Which of P, Q, G, T1 and T2 are needed: one empty orbital and four lone pairs of ozone with its O1–O2 and O2–O3 bonds stretched to 2.15 Å

Ozone (O₃, SMILES O=[O+][O-], with its heavy atoms numbered from the left), with its O1–O2 and O2–O3 bonds stretched from 1.24 to 2.15 Å. It lies in the yz plane. We keep 8 electrons in 7 localized RHF/def2-SVP orbitals, and freeze the other 16. Filled in the mean field: 1 = py(O2), 2 = pz(O2), 3 = p(O1), 4 = px(O1). Empty: 5 = p′(O1), 6 = outer π(O1–O2), 7 = outer px(O1). Outer orbitals lie beyond the valence shells.

H = Σ h_pq E_pq + ½ Σ (pq|rs)(E_pq E_rs − δ_qr E_ps), where E_pq = a_p†a_q + b_p†b_q, and a and b annihilate up and down electrons. Our bounds are for this finite model, defined by these rounded integrals, with h_pq = h_qp, (pq|rs) = (qp|rs) = (rs|pq) and all others zero. Repulsion integrals under 4 were replaced by their mean field. All energies are in millihartree.
h11 = −3818, h22 = −3798, h33 = −3753, h44 = −3749, h55 = −3825, h66 = −2208, h77 = −2147, h12 = 41, h13 = −8, h15 = 7, h16 = 77, h23 = −13, h25 = −11, h26 = 224, h36 = 545, h47 = 616, h56 = −11
(11|11) = 773, (11|22) = 710, (11|33) = 251, (11|44) = 253, (11|55) = 288, (11|66) = 311, (11|77) = 244, (22|22) = 803, (22|33) = 241, (22|44) = 242, (22|55) = 274, (22|66) = 314, (22|77) = 235, (33|33) = 804, (33|44) = 720, (33|55) = 718, (33|66) = 580, (33|77) = 601, (44|44) = 795, (44|55) = 715, (44|66) = 534, (44|77) = 653, (55|55) = 793, (55|66) = 538, (55|77) = 597, (66|66) = 478, (66|77) = 472, (77|77) = 578
(12|12) = 39, (15|15) = 23, (16|16) = 7, (25|25) = 9, (26|26) = 28, (34|34) = 40, (35|35) = 40, (36|36) = 130, (37|37) = 17, (45|45) = 40, (46|46) = 14, (47|47) = 155, (56|56) = 14, (57|57) = 17, (67|67) = 22
(11|15) = 79, (11|16) = −29, (11|25) = −38, (11|26) = −79, (11|36) = −4, (11|47) = −10, (22|15) = 72, (22|16) = −28, (22|25) = −48, (22|26) = −93, (22|47) = −8, (22|56) = 6, (33|12) = −10, (33|15) = −59, (33|16) = 4, (33|25) = 34, (33|26) = 6, (33|36) = −199, (33|47) = −190, (44|12) = −10, (44|15) = −58, (44|25) = 33, (44|26) = 5, (44|36) = −175, (44|47) = −212, (55|12) = −14, (55|15) = −63, (55|25) = 36, (55|36) = −176, (55|47) = −191, (66|12) = −4, (66|15) = −27, (66|25) = 16, (66|26) = −7, (66|36) = −114, (66|47) = −116, (77|12) = −9, (77|15) = −45, (77|25) = 26, (77|26) = 4, (77|36) = −130, (77|47) = −150
(12|16) = −5, (12|25) = 5, (13|35) = −5, (14|45) = −5, (15|16) = −5, (15|25) = −12, (15|26) = −14, (15|36) = 19, (15|47) = 20, (16|26) = 8, (25|26) = 9, (25|36) = −11, (25|47) = −11, (34|37) = −12, (34|46) = −11, (34|67) = 25, (35|56) = −12, (36|47) = 111, (37|46) = 15, (37|67) = −5, (45|57) = −13, (46|67) = −4

We want the energy E of the lowest singlet to within 2. In which order should the standard conditions be added, and which make others redundant? The variational 2-RDM (two-electron reduced density matrix) lower bound, or bootstrap, is a semidefinite program. Its unknowns are the one- and two-body moments (expectation values), and it minimizes ⟨H⟩ under conditions that the true state meets. The moments that it finds, the minimizer, need not be those of any state. They can be taken real, and averaged over spin rotations and the changes of orbitals' signs that leave H unchanged. They obey the sum rules ⟨N⟩ = 8, ⟨E_pq N⟩ = 8⟨E_pq⟩ and ⟨S²⟩ = 0, with ⟨b_p†a_q S₊⟩ = 0 since S₊ = Σ a_p†b_p annihilates a singlet. The usual conditions are ⟨O†O⟩ ≥ 0 for every O that removes two electrons (the P condition), adds two (Q) or moves one (G), and each splits into a singlet and a triplet block by the spin of O. We start with P alone. We leave aside doublet T2, which is by far the largest block. At each step we try several further conditions, and keep the cheapest that meets the target, or else the cheapest that gains at least nine tenths as much as the best.

For orbital 1, say, α1 = a1†a1, β1 = b1†b1, α1′ = 1 − α1, n1 = E11, m1 = 2 − n1, S1 is its spin, and z1, s1 and d1 project on zero, single and double occupation. A configuration lists the number of electrons in each orbital. The upper bound comes from a truncated configuration-interaction (CI) trial state, here multireference CISD (up to two electrons moved from 2222000 or 2202200), at −17607.431. Its main configurations, with their weights rounded down, are 2222000 83.0%, 2202200 8.9%, 2220200 6.8%, 2211011 0.38%, 2220002 0.24%, 2202020 0.15%. We build several such states with the help of full CI, which is affordable here, and pick one with a small error. Full CI also guides the search, by showing how much is left to gain. Numbers are computed in floating point unless they are called proved. Proved bounds are rounded outwards. Unproved energies and gains can be off by 1 in their last digit, as we round them so that they add up. Working uses the printed numbers, an expectation value given without working uses the unrounded moments, and a 0 may be a small number rounded.

Step 1. P alone gives −24276.654, which leaves a gap of 6669.223. We show a few of the moments, rounded, in units of 10⁻³. We mostly pick ones that differ a lot from the trial state's, or that a test below depends on.
moment | meaning | trial state | minimizer
m2 | holes in pz(O2) | 1 | −1951
z2 | pz(O2) empty | 0 | −2951
m1m2 | holes in py(O2) times holes in pz(O2) | 0 | −3930
m2m4 | holes in pz(O2) times holes in px(O1) | 0 | 13892
S2·S4 | spin correlation of pz(O2) and px(O1) | 0 | −2683
E62 | an electron from pz(O2) to outer π(O1–O2) | 3 | −277
E74 | an electron from px(O1) to outer px(O1) | 5 | −1169
Against the trial state, the minimizer changes the terms of H that move no electrons by −5188.46. Among the others, it saves most on moving an electron from px(O1) to outer px(O1) (−1291.02).

To find the numbered tests, we scan thousands of simple inequalities at the minimizer, and pick a few that it breaks, favouring short ones with a large estimated gain.

(1) This tests the spins and occupations of py(O2) and pz(O2) with the Q operators u = a1†b2† and v = b1†a2†.
⟨u†u⟩ = ⟨α1′β2′⟩ = ⟨¼ m1m2 − ⅓ S1·S2⟩ = ¼(−3930) − ⅓(0) = −982.5, which is already impossible
⟨v†v⟩ = ⟨β1′α2′⟩ = ⟨¼ m1m2 − ⅓ S1·S2⟩ = ¼(−3930) − ⅓(0) = −982.5, which is already impossible
⟨u†v⟩ = ⟨−a1†b2†b1a2⟩ = ⟨⅔ S1·S2⟩ = ⅔(0) = 0
For O = u + v, ⟨O†O⟩ = −982.5 + (−982.5) + 2(0) = −1965, which is impossible. The trial state gives 0.1.

(2) This tests the spins and occupations of pz(O2) and px(O1) with the G operators u = a2†a4 and v = b2†b4.
⟨u†u⟩ = ⟨α2′α4⟩ = ⟨½ m2 − ¼ m2m4 − ⅓ S2·S4⟩ = ½(−1951) − ¼(13892) − ⅓(−2683) ≈ −3554, which is already impossible
⟨v†v⟩ = ⟨β2′β4⟩ = ⟨½ m2 − ¼ m2m4 − ⅓ S2·S4⟩ = ½(−1951) − ¼(13892) − ⅓(−2683) ≈ −3554, which is already impossible
⟨u†v⟩ = ⟨a2†b4†b2a4⟩ = ⟨−⅔ S2·S4⟩ = −⅔(−2683) ≈ 1789
For O = u − v, ⟨O†O⟩ = −3554 + (−3554) − 2(1789) = −10686, which is impossible. The trial state gives 1.3.

Erdahl's T1 condition is ⟨O†O + OO†⟩ ≥ 0 for any sum O of products of three annihilators. The three-body terms cancel. T2 is like T1, but for products of a creator followed by two annihilators. Doublet or quartet limits O to that spin.
A condition's cost is its number of Lagrange multipliers: one for an equation or inequality, and r(r + 1)/2 for each spin block with r rows, which makes 3724 for P, Q and G. Its least eigenvalue is that of its matrix at the current minimizer, in the moments' units, with a row for each distinct product of operators. Its gain is the rise in the bound when we add it and solve again.
condition | cost | least eigenvalue | gain
singlet Q | 406 | −3000 | 3897.280
triplet Q | 231 | −1000 | 3229.155
singlet G | 1225 | −11999 | 6603.827
triplet G | 1225 | −5999 | 5077.528
doublet T1 | 6328 | −3000 | 5423.146
quartet T1 | 630 | −1000 | 3234.718
quartet T2 | 10878 | −5999 | 5887.507
We keep singlet G, and the gap falls to 65.396.

Step 2.
moment | meaning | trial state | minimizer
n5 | electrons in p′(O1) | 321 | 821
z2 | pz(O2) empty | 0 | −31
z3 | p(O1) empty | 91 | −46
S3·S4 | spin correlation of p(O1) and px(O1) | −1 | −330
E43² | a pair from p(O1) to px(O1) | 158 | −851

(3) This tests the amplitude for moving a pair from p(O1) to px(O1) with the T2 operators u = b2†a3b3, v = b2†a4b4 and w = b2†a5b5, writing (u,v) for ⟨u†v + vu†⟩.
(u,u) = ⟨β2′α3β3 + β2α3′β3′⟩ = ⟨½ m2 + z3 − ½ m2m3⟩ = ½(77) + (−46) − ½(52) = −33.5, which is already impossible
(v,v) = ⟨β2′α4β4 + β2α4′β4′⟩ = ⟨½ m2 + z4 − ½ m2m4⟩ = ½(77) + (−18) − ½(46) = −2.5, which is already impossible
(w,w) = ⟨β2′α5β5 + β2α5′β5′⟩ = ⟨1 − ½ m2 − n5 + d5 + ½ m2n5⟩ = 1000 − ½(77) − 821 + 339 + ½(113) = 536
(u,v) = ⟨a4†b4†b3a3⟩ = ⟨½ E43²⟩ = ½(−851) = −425.5
(u,w) = ⟨a5†b5†b3a3⟩ = ⟨½ E53²⟩ = ½(−264) = −132
(v,w) = ⟨a5†b5†b4a4⟩ = ⟨½ E54²⟩ = ½(−403) = −201.5
For O = 2u + 2v + w, (O,O) = 4(−33.5) + 4(−2.5) + 536 + 8(−425.5) + 4(−132) + 4(−201.5) = −4346, which is impossible. The trial state gives 74.

(4) X = m1 + m2, or 4 less the electrons in py(O2) and pz(O2), takes integer values, so X² ≥ X.
⟨X⟩ = ⟨m1 + m2⟩ = 81 + 77 = 158
⟨X²⟩ = ⟨m1 + m2 + 2 z1 + 2 z2 + 2 m1m2⟩ = 81 + 77 + 2(−30) + 2(−31) + 2(12) = 60
⟨½X(X − 1)⟩ = ½(60) − ½(158) = −49, which is impossible. The trial state gives 0.5.

condition | cost | least eigenvalue | gain
singlet Q | 406 | −530 | 54.974
triplet Q | 231 | −62 | 7.762
triplet G | 1225 | −430 | 20.462
doublet T1 | 6328 | −531 | 55.041
quartet T1 | 630 | −63 | 8.405
quartet T2 | 10878 | −502 | 55.604
We keep singlet Q, and the gap falls to 10.422.

Step 3. The unit is now 10⁻⁴.
moment | meaning | trial state | minimizer
m1 | holes in py(O2) | 19 | 150
n5 | electrons in p′(O1) | 3209 | 3781
m1m2 | holes in py(O2) times holes in pz(O2) | 2 | −76
S1·S2 | spin correlation of py(O2) and pz(O2) | −1 | −39
E74² | a pair from px(O1) to outer px(O1) | −1017 | −1393

(5) This tests the amplitude for moving an electron from py(O2) to p′(O1) with the Q operators u = b1†b2† and v = b2†b5†.
⟨u†u⟩ = ⟨β1′β2′⟩ = ⟨¼ m1m2 + ⅓ S1·S2⟩ = ¼(−76) + ⅓(−39) = −32, which is already impossible
⟨v†v⟩ = ⟨β2′β5′⟩ = ⟨½ m2 − ¼ m2n5 + ⅓ S2·S5⟩ = ½(127) − ¼(196) + ⅓(−35) ≈ 2.8
⟨u†v⟩ = ⟨b5†b1β2′⟩ = ⟨⅙ E51m2 + ⅙ E52E21⟩ = ⅙(45) + ⅙(7) ≈ 8.7
For O = 4u − v, ⟨O†O⟩ = 16(−32) + 2.8 − 8(8.7) ≈ −579, which is impossible. The trial state gives 5.1.

(6) This tests the amplitude for moving a pair from px(O1) to outer px(O1) with the G operators u = b4†a7 and v = b7†a4.
⟨u†u⟩ = ⟨β4′α7⟩ = ⟨¼ m4n7 + ⅓ S4·S7⟩ = ¼(162) + ⅓(−60) = 20.5
⟨v†v⟩ = ⟨α4β7′⟩ = ⟨1 − ½ m4 − ½ n7 + ¼ m4n7 + ⅓ S4·S7⟩ = 10000 − ½(1609) − ½(121) + ¼(162) + ⅓(−60) = 9155.5
⟨u†v⟩ = ⟨−a7†b7†b4a4⟩ = ⟨−½ E74²⟩ = −½(−1393) = 696.5
For O = 16u − v, ⟨O†O⟩ = 256(20.5) + 9155.5 − 32(696.5) = −7884.5, which is impossible. The trial state gives 314.

condition | cost | least eigenvalue | gain
triplet Q | 231 | −134 | 2.703
triplet G | 1225 | −66 | 2.712
doublet T1 | 6328 | −147 | 3.090
quartet T1 | 630 | −140 | 3.356
quartet T2 | 10878 | −150 | 4.582
We keep quartet T2, and the gap falls to 5.840.

Step 4.
moment | meaning | trial state | minimizer
m2 | holes in pz(O2) | 14 | 152
n5 | electrons in p′(O1) | 3209 | 3630
m1m2 | holes in py(O2) times holes in pz(O2) | 2 | −135
S1·S2 | spin correlation of py(O2) and pz(O2) | −1 | −47
E63E74 | electrons from p(O1) to outer π(O1–O2) and from px(O1) to outer px(O1) | −1107 | −1268
Against the trial state, the minimizer changes the terms of H that move no electrons by +6.62. Among the others, it saves most on moving two electrons from p(O1) and px(O1) to outer π(O1–O2) and outer px(O1) (−3.53), then a pair from p(O1) to outer π(O1–O2) (−1.73), then two electrons from py(O2) and pz(O2) to p′(O1) and outer π(O1–O2) (−1.47).

(7) This tests a diagonal element of Q on py(O2) and pz(O2), with u = a1†b2†.
⟨u†u⟩ = ⟨α1′β2′⟩ = ⟨¼ m1m2 − ⅓ S1·S2⟩ = ¼(−135) − ⅓(−47) ≈ −18.1, which is impossible. The trial state gives 0.9.

(8) An odd number of electrons in py(O2), pz(O2) and outer π(O1–O2) leaves a net spin. With Y = m1 + m2 + n6 − 1 and T = S1 + S2 + S6, Y + 2Tz is odd, so its square is at least 1, and averaging over rotations gives 3Y² + 4T² ≥ 3.
⟨Y²⟩ = ⟨1 − m1 − m2 − n6 + 2 z1 + 2 z2 + 2 d6 + 2 m1m2 + 2 m1n6 + 2 m2n6⟩ = 10000 − 149 − 152 − 110 + 2(16) + 2(9) + 2(29) + 2(−135) + 2(9) + 2(53) = 9551
⟨T²⟩ = ⟨¾ s1 + ¾ s2 + ¾ s6 + 2 S1·S2 + 2 S1·S6 + 2 S2·S6⟩ = ¾(117) + ¾(134) + ¾(52) + 2(−47) + 2(−4) + 2(−9) ≈ 107
⟨3Y² + 4T² − 3⟩ = 3(9551) + 4(107) − 30000 = −919, which is impossible. The trial state gives 71.

condition | cost | least eigenvalue | gain
triplet Q | 231 | −54 | 3.388
triplet G | 1225 | −9.3 | 0.083
doublet T1 | 6328 | −22 | 0.717
quartet T1 | 630 | −24 | 2.515
The last addition has raised the gain of triplet Q from 2.703 to 3.388. We keep triplet Q, and the gap falls to 2.452.

Step 5.
moment | meaning | trial state | minimizer
m4 | holes in px(O1) | 1484 | 1673
n5 | electrons in p′(O1) | 3209 | 3454
m3n6 | holes in p(O1) times electrons in outer π(O1–O2) | 118 | 149
E63E74 | electrons from p(O1) to outer π(O1–O2) and from px(O1) to outer px(O1) | −1107 | −1222
E74E36 | electrons from px(O1) to outer px(O1) and from outer π(O1–O2) to p(O1) | 118 | 140

(9) This tests the amplitude for moving two electrons from px(O1) and outer π(O1–O2) to p(O1) and outer px(O1) with the T1 operators u = a2a4a6 and v = a2a3a7.
(u,u) = ⟨α2α4α6 + α2′α4′α6′⟩ = ⟨½ n6 + ¼ m2m4 − ¼ m2n6 − ¼ m4n6 + ⅓ S2·S4 + ⅓ S2·S6 + ⅓ S4·S6⟩ = ½(96) + ¼(16) − ¼(28) − ¼(58) + ⅓(0) + ⅓(−2) + ⅓(9) ≈ 33
(v,v) = ⟨α2α3α7 + α2′α3′α7′⟩ = ⟨½ n7 + ¼ m2m3 − ¼ m2n7 − ¼ m3n7 + ⅓ S2·S3 + ⅓ S2·S7 + ⅓ S3·S7⟩ = ½(108) + ¼(22) − ¼(18) − ¼(60) + ⅓(−2) + ⅓(0) + ⅓(9) ≈ 42
(u,v) = ⟨a3†a7†a6a4⟩ = ⟨⅙ E34E76 − ⅙ E74E36⟩ = ⅙(−95) − ⅙(140) ≈ −39
For O = 8u + 7v, (O,O) = 64(33) + 49(42) + 112(−39) = −198, which is impossible. The trial state gives 161.

(10) An odd number of electrons in pz(O2), p(O1) and outer π(O1–O2) leaves a net spin. With Y = m2 + m3 − n6 − 1 and T = S2 + S3 + S6, Y + 2Tz is odd, so 3Y² + 4T² ≥ 3.
⟨Y²⟩ = ⟨1 − m2 − m3 + 3 n6 + 2 z2 + 2 z3 + 2 d6 + 2 m2m3 − 2 m2n6 − 2 m3n6⟩ = 10000 − 28 − 1925 + 3(96) + 2(3) + 2(927) + 2(24) + 2(22) − 2(28) − 2(149) = 9933
⟨T²⟩ = ⟨¾ s2 + ¾ s3 + ¾ s6 + 2 S2·S3 + 2 S2·S6 + 2 S3·S6⟩ = ¾(22) + ¾(71) + ¾(48) + 2(−2) + 2(−2) + 2(−32) ≈ 34
⟨3Y² + 4T² − 3⟩ = 3(9933) + 4(34) − 30000 = −65, which is impossible. The trial state gives 16.2.

condition | cost | least eigenvalue | gain
triplet G | 1225 | −0.48 | 0.004
doublet T1 | 6328 | −11 | 0.169
quartet T1 | 630 | −3.4 | 0.249
The last addition has cut the gain of quartet T1 from 2.515 to 0.249. We keep quartet T1, and the gap falls to 2.203.

We stop here, at our limit of five steps.

The bound falls short of the target.

T2′ extends T2 by letting each of its two squares add its own single annihilators, on any of the same orbitals, to O.
We are left with singlet P, triplet P, singlet G, singlet Q, quartet T2, triplet Q and quartet T1, which cost 14007 and leave 2.203. For comparison, P, Q and G leave 4.463, and all nine blocks leave 2.058. Adding all of T2′ to those, at a cost of 74781, would leave 0.614.

For the conditions that we kept, the Lagrange multipliers write H as a constant plus terms with nonnegative expectation values (a sum-of-squares certificate, too long to print). Rounding them and the trial state, checking in exact arithmetic and rounding the result outwards proves −17609.634 ≤ E ≤ −17607.430.
Evaluating the certificate in the trial state shows where the remaining gap is, rounded so as to add up: 0.097 in singlet P, 0.012 in triplet P, 1.389 in singlet G, 0.086 in singlet Q, 0.492 in quartet T2, 0.064 in triplet Q and 0.063 in quartet T1. Full CI gives −17607.875, so 0.444 of the gap is the trial state's own error.